A particle in a floor plan of 13 rectangles

· A B C · ·
D E F G H I
· J K L M ·

The columns are 4, 1, 2, 3, 2 and 2 wide, and the rows, from the top, 2, 4 and 2 high. Bound the lowest eigenvalue λ of the continuum −∇² in the lettered region, with ψ = 0 on its walls. Where is the coarse lower bound's slack?

Bounds are rounded outwards (lower ones down, upper ones up). Gaps come from the printed bounds.

Enlarging the region lowers λ, so the enclosing 14×8 box gives λ ≥ π²(1/196 + 1/64) ≥ 0.2045. Rounding it into a disc of the same area 84 also lowers it (Faber–Krahn), so λ ≥ 2.4048²π/84 ≥ 0.2162. Along a wall-to-wall chord of length ℓ, the kinetic energy is at least π²/ℓ² per unit probability. Summed over the axis-parallel chords through a point, 1/ℓ² is 1/196 + 1/64 = 65/3136 in E, F and G; 1/64 + 1/64 = 1/32 in J, K and L; 1/196 + 1/36 = 29/882 in H; 1/64 + 1/36 = 25/576 in A, B, C and M; 1/196 + 1/16 = 53/784 in D and I. So λ ≥ 65π²/3136 ≥ 0.2045.

The inscribed 6×8 rectangle ABCEFGJKL gives λ ≤ 25π²/576 ≤ 0.4284. A better trial state mixes the normalized ground states of three rectangles, each extended by zero: u₁ on ABCEFGJKL (6×8, level 0.4284), u₂ on EFGHJKLM (8×6, level 0.4284) and u₃ on DEFGHI (14×4, level 0.6673). Where they overlap, (∫uᵢuⱼ, ∫∇uᵢ·∇uⱼ) is (0.794, 0.245) for u₁u₂; (0.677, 0.139) for u₁u₃; (0.703, 0.229) for u₂u₃. These are rounded to the safe side, and ψ = 10u₁ + 7u₂ + 4u₃ has ∫ψ² ≥ 369.688 and ∫|∇ψ|² ≤ 132.7524, so λ ≤ 0.3591.

Hersch's method gives each shared edge its own number p, and adds p∫ψ² over that edge to the energy on one side and −p∫ψ² on the other, which changes nothing in total. Each rectangle then separates into intervals with these Robin coefficients at their ends (∞ at walls), and λ is at least the lowest rectangle's level. The table gives each interval's two coefficients and its ground state, with rounded constants and coordinates measured within the rectangle, and adds up the exact levels, each rounded down.

rectangle | x ends: ground state | y ends: ground state | level ≥
A | (∞, −0.64): sin(1.00x) | (−0.91, ∞): sinh(0.852(2−y)) | 1.005 − 0.726 = 0.279
B | (0.64, −0.08): sin(0.406x + 0.56) | (−0.42, ∞): sin(0.341(2−y)) | 0.164 + 0.116 = 0.280
C | (0.08, ∞): sin(0.570(3−x)) | (−0.53, ∞): sinh(0.213(2−y)) | 0.324 − 0.046 = 0.278
D | (∞, −0.59): sinh(0.579x) | (∞, ∞): sin(πy/4) | −0.335 + 0.616 = 0.281
E | (0.59, −0.37): sin(0.0398x + 0.067) | (0.91, 0.91): sin(0.524y + 0.52) | 0.001 + 0.274 = 0.275
F | (0.37, −0.05): cos(0.341x − 0.83) | (0.42, 0.42): cos(0.403y − 0.81) | 0.115 + 0.162 = 0.277
G | (0.05, 0.35): cos(0.325x − 0.15) | (0.37, 0.53): cos(0.411y − 0.73) | 0.105 + 0.168 = 0.273
H | (−0.35, 0.7): sinh(0.239(2−x) + 0.36) | (0.55, ∞): sin(0.582(4−y)) | −0.057 + 0.338 = 0.281
I | (−0.7, ∞): sinh(0.570(2−x)) | (∞, ∞): sin(πy/4) | −0.326 + 0.616 = 0.290
J | (∞, −0.64): sin(1.00x) | (∞, −0.91): sinh(0.852y) | 1.005 − 0.726 = 0.279
K | (0.64, −0.08): sin(0.406x + 0.56) | (∞, −0.42): sin(0.341y) | 0.164 + 0.116 = 0.280
L | (0.08, 0.23): cos(0.303x − 0.26) | (∞, −0.37): sin(0.430y) | 0.091 + 0.185 = 0.276
M | (−0.23, ∞): sin(0.603(2−x)) | (∞, −0.55): sinh(0.277y) | 0.363 − 0.077 = 0.286

Hence λ ≥ 0.273, set by G. Subdividing tightens this. Each row below uses the optimal p on its grid for the lower bound, and Rayleigh–Ritz with piecewise biquadratic functions for the upper one. Graded parts grow as 1:3:5:… from both ends.

parts per side | numbers p | functions | lower | upper | gap/upper | time
1 | 17 | 35 | 0.277 | 0.298 | 7.0% | 8 ms
2 equal | 86 | 173 | 0.282 | 0.295 | 4.4% | 20 ms
4 equal | 380 | 761 | 0.2870 | 0.2933 | 2.1% | 40 ms
8 equal | 1592 | 3185 | 0.2899 | 0.2928 | 0.99% | 0.2 s
8 graded | 1592 | 3185 | 0.2911 | 0.2925 | 0.48% | 0.1 s
16 graded | 6512 | 13025 | 0.29201 | 0.29241 | 0.14% | 1.1 s

The certificate's 0.273 closes 75% of the gap between Faber–Krahn's 0.2162 and the upper bound 0.29241.

With undivided rectangles, the best p makes all 13 levels equal, and their Lagrange multipliers act as probabilities. On the best trial state the 13 inequalities have a total slack of 0.29241 − 0.277 ≈ 0.015. The shares, uncertified, are:

rectangle | multiplier | trial probability | slack
G | 42.7% | 43.4% | 39.1%
F | 25.7% | 27.0% | 3.9%
H | 7.7% | 6.7% | 14.9%
L | 5.5% | 5.8% | 0.8%
E | 5.2% | 4.9% | 23.6%
C | 3.2% | 2.9% | 5.4%
K | 2.7% | 2.9% | 0.3%
B | 2.7% | 2.4% | 0.5%
D | 2.4% | 2.2% | 4.9%
M | 1.1% | 0.9% | 1.5%
I | 0.7% | 0.5% | 1.9%
J | 0.2% | 0.2% | 1.7%
A | 0.2% | 0.2% | 1.5%